Bazley's bounds for two charged anyons with statistics parameter 3/4 in a trap

Two anyons in a plane gain the phase exp(iπα), α = 3/4, on exchange, and their wavefunction vanishes at contact. They have H = ½(p₁² + p₂² + r₁² + r₂²) + V in oscillator units, with V = 1/r at distance r. E is the lowest level with relative angular momentum α and an unexcited centre of mass.

Bounds are rounded outwards (lower ones down, upper ones up). Gaps and other percentages come from the printed numbers.

Write the state as f(r) times the free r^(3/4) exp(−r²/4). On f, H = 11/4 + K + V, and means ⟨…⟩ have the weight r^(5/2) exp(−r²/2). Here Krᵏ = k rᵏ − k(k + 3/2) rᵏ⁻², so Kr² = −7 + 2r². ⟨Krᵏ⟩ = 0 and ⟨r⟩ = μ = √2 Γ(9/4)/Γ(7/4) ≈ 1.743416 give ⟨r⁻¹⟩ = (2/5)μ, ⟨r²⟩ = 7/2, ⟨r³⟩ = (9/2)μ, ⟨r⁴⟩ = 77/4 and ⟨r⁵⟩ = (117/4)μ.

K has eigenfunctions f₀ = 1 and f₁ = 1 − (2/7)r², at 0 and 2, and ⟨f₁²⟩ = ⟨1 − (4/7)r² + (4/49)r⁴⟩ = 1 − 2 + 11/7 = 4/7. If P projects on the first n, Schwarz's inequality gives Bazley's V ≥ P(PV⁻¹P)⁻¹P. K plus this smaller operator is an n × n matrix with all other levels untouched, so its levels are lower bounds. V⁻¹ = r needs
⟨f₀|r|f₀⟩ = ⟨r⟩ = μ
⟨f₀|r|f₁⟩ = ⟨r − (2/7)r³⟩ = μ − (9/7)μ = −(2/7)μ
⟨f₁|r|f₁⟩ = ⟨r − (4/7)r³ + (4/49)r⁵⟩ = μ − (18/7)μ + (117/49)μ = (40/49)μ.
Normalized, V⁻¹ ≈ [[1.743, −0.6589], [−0.6589, 2.491]], which is inverted before rounding.
n = 1 gives the level 1/(μ) ≈ 0.574 < 2, so E − 11/4 ≥ 0.573.
For n = 2, inverting and adding K gives [[0.6373, 0.1686], [0.1686, 2.4461]], with lowest eigenvalue 1.5417 − √(0.9044² + 0.1686²) ≈ 0.622 < 4, so E − 11/4 ≥ 0.621.

From above, ⟨1/r − (2/7)r⟩ = (2/5)μ − (2/7)μ = (4/35)μ and ⟨1/r − (4/7)r + (4/49)r³⟩ = (2/5)μ − (4/7)μ + (18/49)μ = (48/245)μ give the Ritz matrix [[0.697, 0.264], [0.264, 2.598]], with lowest eigenvalue 1.6475 − √(0.9505² + 0.264²) ≈ 0.661. Here are the bounds on E − 11/4, with gaps relative to V's shift of this level, about 0.654.
n | lower | upper | gap
1 | 0.573 | 0.698 | 19%
2 | 0.621 | 0.662 | 6.3%
4 | 0.640 | 0.656 | 2.4%
8 | 0.6486 | 0.6544 | 0.89%
16 | 0.6517 | 0.6541 | 0.37%
32 | 0.65298 | 0.65391 | 0.14%
The last step divides the gap by 0.37/0.14 ≈ 2.6 ≈ 2^1.4, and 96% of the rest is the lower bound's, measured from the middle of the final enclosure. Even functions miss the cusp f′(0)/f(0) = 2/5. Inner projections and Rayleigh–Ritz on 6 powers of r, odd ones included (20 ms), give 0.653871381 ≤ E − 11/4 ≤ 0.653871399. Altogether 3.403871381 ≤ E ≤ 3.403871399.